Second-order bounds on the kinetic energy of triplet SeH⁺

SeH⁺ has a bond of 1.49 Å, with z pointing from Se to H. Ĥ is the Coulomb Hamiltonian of 6 electrons (28 more are frozen) in 10 orbitals: 7σ² 8σ² 4π² of Hartree–Fock (ROHF) in cc-pVTZ, and the 6 virtual combinations with the largest summed exchange integrals with them. Its rounded integrals define a finite-basis problem, not the continuum one. Energies are in Eh, with totals counted from E(ROHF) = −2400.131 Eh. The spin-averaged Fock levels are 7σ −1.207 (87% on Se), 8σ −0.819 (69% on Se), 4π −0.517 (100% on Se), 9σ 0.307, 5π 0.656, 2δ 0.699 and 10σ 0.938. Percentages are uncertified weights of orbitals on atoms and, below, of vectors in excitations i → a of the ROHF determinant (only the largest are listed).

ψ is the lowest of 1746 ³A₂ states (in C₂v), and A is the kinetic energy, ½Σp² over the 6 active electrons (in Eh). Operators are projected on these states. Enclose ⟨A⟩ in ψ with a width quadratic in the error of the trial states φ: configuration interaction truncated by excitation rank. A sharp floor under the second level may be used. Bounds are rounded outwards. Widths are taken from the printed bounds; other table entries, intermediate steps and diagnostics use unrounded values.

As exceptions, shares of the width and ratios quoted in the text come from the printed numbers. The bound s on the sine of φ's angle to ψ is rounded up.

The one-electron matrix of A has the rounded eigenvalues 0.92, 2.28 (×2), 2.92, 4.14, 4.43 (×2), 4.69 (×2), 6.5. Filling the unrounded ones from either end with 4 up spins and 2 down spins gives A₋ = 11.6 ≤ A ≤ A₊ = 31.6. The second ³A₂ level (92% 8σ → 9σ), rounded down, is β = 0.596. A verified Cholesky factorization of Ĥ − β plus a rank-one term proves that only ψ lies below it (this step needs the whole matrix, and is not timed below). Let E and a be the means in φ, r = (Ĥ − E)φ, σ = ‖r‖ and f = (A − a)φ. By Temple and Eckart, the sine of φ's angle to ψ is at most s = σ/√(σ² + (β − E)²).

For x ⊥ φ, subtracting [Ĥ, |x⟩⟨φ| − |φ⟩⟨x|] from A leaves ⟨A⟩ unchanged since ψ is an eigenstate (the hypervirial theorem). In φ, the mean becomes a′ = a − 2⟨r, x⟩ and the spread ρ = ‖f − Kx‖, where K is Ĥ − E projected off φ. Splitting ψ along and across φ then puts ⟨A⟩ between a′ ∓ 2sρ + s²(A∓ − a′ ∓ 2σ‖x‖), and solving Kx ≈ f removes the term linear in s.

CISDTQ has E = −0.0709 and σ = 0.004838, so s = 0.004838/√(0.004838² + 0.6669²) ≈ 0.00726. It has a = 14.63165, ‖f‖ = 2.870 and ⟨r, f⟩ = 6.69×10⁻⁶. On f, K has mean 1.5367 and root mean square 1.5919, so the best multiple is x = (1.5367/1.5919²) f = 0.606 f, with ρ = 2.870×√(1 − (1.5367/1.5919)²) ≈ 0.749. With x minimizing ρ among m vectors f, Kf, …:
m | ms | ρ | ‖x‖ | a′ | 2sρ | lower | upper
0 | – | 2.87 | 0 | 14.63165 | 0.0417 | 14.589 | 14.675
1 | 7 | 0.749 | 1.74 | 14.63165 | 0.0109 | 14.620 | 14.644
2 | 11 | 0.296 | 2.00 | 14.63176 | 0.00430 | 14.6273 | 14.6370
4 | 17 | 0.0667 | 2.09 | 14.63168 | 0.000968 | 14.6305 | 14.6336
8 | 25 | 0.00633 | 2.10 | 14.63167 | 9.18×10⁻⁵ | 14.6314 | 14.6327
16 | 36 | 5.92×10⁻⁵ | 2.10 | 14.63167 | 8.59×10⁻⁷ | 14.6315 | 14.6326

At m = 16 the bounds are 14.63167 − 8.59×10⁻⁷ − 5.26×10⁻⁵×(3.03 + 0.020) and 14.63167 + 8.59×10⁻⁷ + 5.26×10⁻⁵×(16.97 + 0.020). The two terms in ρ are then 0.16% of the width, against 97% at m = 0. The last x is 33% 7σ → 10σ, 29% 8σ → 9σ and 20% 7σ → 9σ, and its largest contributions to a′ − a are 5.4×10⁻⁶ (7σ 8σ² 4π² → 9σ² 2δ² 10σ), 3.1×10⁻⁶ (7σ 8σ² 4π² → 5π² 2δ² 10σ) and 2.8×10⁻⁶ (7σ² 8σ² 4π → 9σ 5π 2δ² 10σ).

Diagonalization gives 14.631680, from which these errors are counted. Each row uses the first m within 15% of its best width, and the last column divides its width by 0.115, the distance from ROHF's 14.517 to the uncertified true 14.632 (A₋ or A₊ marks a bound no better than that):
φ | dimension | σ | s | error of a | of the last a′ | width at m = 0 | m used | lower | upper | relative width
ROHF | 1 | 0.382 | 0.540 | −0.11 | −0.12 | 11 | 2 | 12.6 | 20.5 | 69
CIS | 21 | 0.347 | 0.495 | −0.10 | −0.10 | 10 | 2 | 12.9 | 19.6 | 58
CISD | 162 | 0.0806 | 0.121 | −0.0037 | −0.0032 | 1.8 | 4 | 14.55 | 14.90 | 3.0
CISDT | 654 | 0.0459 | 0.0688 | −0.0026 | −0.00097 | 0.89 | 8 | 14.614 | 14.713 | 0.86
CISDTQ | 1350 | 0.00484 | 0.00726 | −2.6×10⁻⁵ | −7.7×10⁻⁶ | 0.086 | 16 | 14.6315 | 14.6326 | 0.0096
CISDTQ5 | 1698 | 0.00147 | 0.00221 | −2.9×10⁻⁶ | −5.7×10⁻⁷ | 0.026 | 16 | 14.631664 | 14.631763 | 0.00086

From CIS to CISDTQ5, s falls 220-fold, the plain width 380-fold and the corrected one 68000-fold. The ROHF value, 14.5167262, is first excluded by CISD, and CISDTQ5 proves that correlation in this space raises ⟨A⟩ by 0.114937 to 0.115037 Eh. Of the uncertified shift, 0.115, changes of occupation (chiefly 7σ −0.022, 8σ −0.030, 9σ +0.022, 5π +0.014 and 2δ +0.015) supply 0.117. The other −0.002 is off-diagonal, A_pq times the density matrix, with its largest terms from 7σ–9σ (2×0.820×0.0110 ≈ 0.018), 7σ–10σ (2×1.53×(−0.00322) ≈ −0.0099) and 8σ–10σ (2×0.689×(−0.00524) ≈ −0.0072).

Changing Se–H from 1.49 Å, with new orbitals, CISDTQ5 gives:
Se–H | ROHF | range | s | m | ρ | a′ | lower | upper
1.30 Å | 14.99 | [11.9, 33.1] | 0.0016 | 16 | 1.9×10⁻⁵ | 15.082564 | 15.082556 | 15.082606
1.70 Å | 14.22 | [11.3, 30.4] | 0.0033 | 16 | 0.00016 | 14.36692 | 14.36688 | 14.36710
2.00 Å | 14.02 | [11.1, 29.3] | 0.0053 | 16 | 0.00043 | 14.21871 | 14.21861 | 14.21913
2.40 Å | 13.95 | [11, 28.7] | 0.0078 | 16 | 0.0011 | 14.1977 | 14.1974 | 14.1986

So ⟨A⟩ falls at each step from 1.30 Å to 2.40 Å.